Seven quantum particles joined as a network of 11 bonds: bounds from springs

Seven distinguishable particles of mass 1 move in the three-dimensional continuum at zero total momentum. They are bonded along 17, 25, 26, 27, 35, 36, 37, 45, 46, 47, 56, and H = Σpᵢ²/2mᵢ + Σ_bonds v(r), with ħ = 1. Bound the ground-state energy E for v = −1/r and v = r⁶.

Bounds are rounded outwards (lower ones down, upper ones up), and the constants in their formulas in the safe direction. Percentages come from the printed numbers.

If the kinetic energy is at least Σap², with each p conjugate to its bond, then E is at least the sum of the lowest levels e(a) of ap² + v. The naive split divides each particle's 1/2m equally among its bonds. Any springs kr²/2 on the bonds give a split that wastes nothing: if their ground state has ⟨r²⟩ = (3/2)D on a bond, then a = kD²/2 and p = Σₗ⟨rₗ·r⟩pₗ/⟨r²⟩ (optimized Hall–Post). In the tables D, a and e are rounded down in turn, and sums count each bond of a row. For k = 1 the normal modes' z = ω² solve (z − 3)²(z − 5)(z³ − 11z² + 33z − 21) = 0, and are 0.867, 3, 3, 3.86, 5, 6.27, so Σω = ΣD ≈ 11.10.
bonds | naive a | D | a
17 | 1/2 + 1/8 = 5/8 | 1.30234 | 0.84804
25, 26, 35, 36, 45, 46 | 1/6 + 1/8 = 7/24 | 0.97641 | 0.47668
27, 37, 47 | 1/6 + 1/8 = 7/24 | 1.01514 | 0.51525
56 | 1/8 + 1/8 = 1/4 | 0.89442 | 0.39999

For v = −1/r, scaling gives e(a) = −0.25/a. The best springs obey k ∝ 1/D^(3/2), solved by iteration (0.05 s) and rounded.
bond | naive e | e at k = 1 | tuned k | D | a | e
17 | −0.4000 | −0.2948 | 0.2 | 2.7709 | 0.7677 | −0.3257
25 (×6) | −0.8572 | −0.5245 | 0.82 | 1.0805 | 0.4786 | −0.5224
27 (×3) | −0.8572 | −0.4853 | 0.69 | 1.2126 | 0.5072 | −0.4930
56 | −1.0000 | −0.6251 | 1 | 0.9470 | 0.4484 | −0.5576
Summing over bonds gives E ≥ −9.1148 (naive), −5.5228 (k = 1) and −5.4967 (tuned k). Parabolas α + 0.122 kr²/2 that touch v lie above it, so envelope theory gives Σα + (3/2)Σω ≤ −7.3291 + 13.9915 × √0.122, and E ≤ −2.4420. A Gaussian with variances sD has ⟨H⟩ ≤ 3.4979/s − 8.0783/√s, so E ≤ −4.6641 at s = 0.75. Write it as exp(−ρ²/4s). Any function of this hyperradius ρ sees at most −0.77732∇² − 32.821/ρ in 18 dimensions, the operator that reproduces those terms, so E ≤ −4.7951.
Thus −5.4967 ≤ E ≤ −4.7951. Relative to the best upper bound, the three splits fall short by 90%, 15% and 15%, and the envelope misses by 49%. Tuning the springs closes 4% of the gap left at k = 1.

For v = r⁶, scaling gives e(a) ≥ 4.33859 a^(3/4). The best springs obey k ∝ D², solved by iteration (0.05 s) and rounded.
bond | naive e | e at k = 1 | tuned k | D | a | e
17 | 3.049 | 3.8340 | 1 | 1.31493 | 0.86452 | 3.8898
25 (×6) | 1.721 | 2.4889 | 0.75 | 1.13252 | 0.48097 | 2.5057
27 (×3) | 1.721 | 2.6385 | 0.77 | 1.15590 | 0.51440 | 2.6352
56 | 1.533 | 2.1821 | 0.65 | 1.06148 | 0.36619 | 2.0423
Summing over bonds gives E ≥ 20.071 (naive), 28.8650 (k = 1) and 28.8719 (tuned k). Parabolas α + 4.82 kr²/2 that touch v lie below it, so envelope theory gives Σα + (3/2)Σω ≥ −10.726 + 14.657 × √4.82, and E ≥ 21.452. A Gaussian with variances sD has ⟨H⟩ ≤ 3.6643/s + 1766.0 s³, so E ≤ 30.128 at s = 0.162. Functions of its hyperradius see at most −0.81429∇² + 0.22298 ρ⁶ in 18 dimensions, so E ≤ 29.763.
Thus 28.8719 ≤ E ≤ 29.763. Relative to the best upper bound, the three splits fall short by 33%, 3.0% and 3.0%, and the envelope misses by 28%. Tuning the springs closes under 1% of the gap left at k = 1.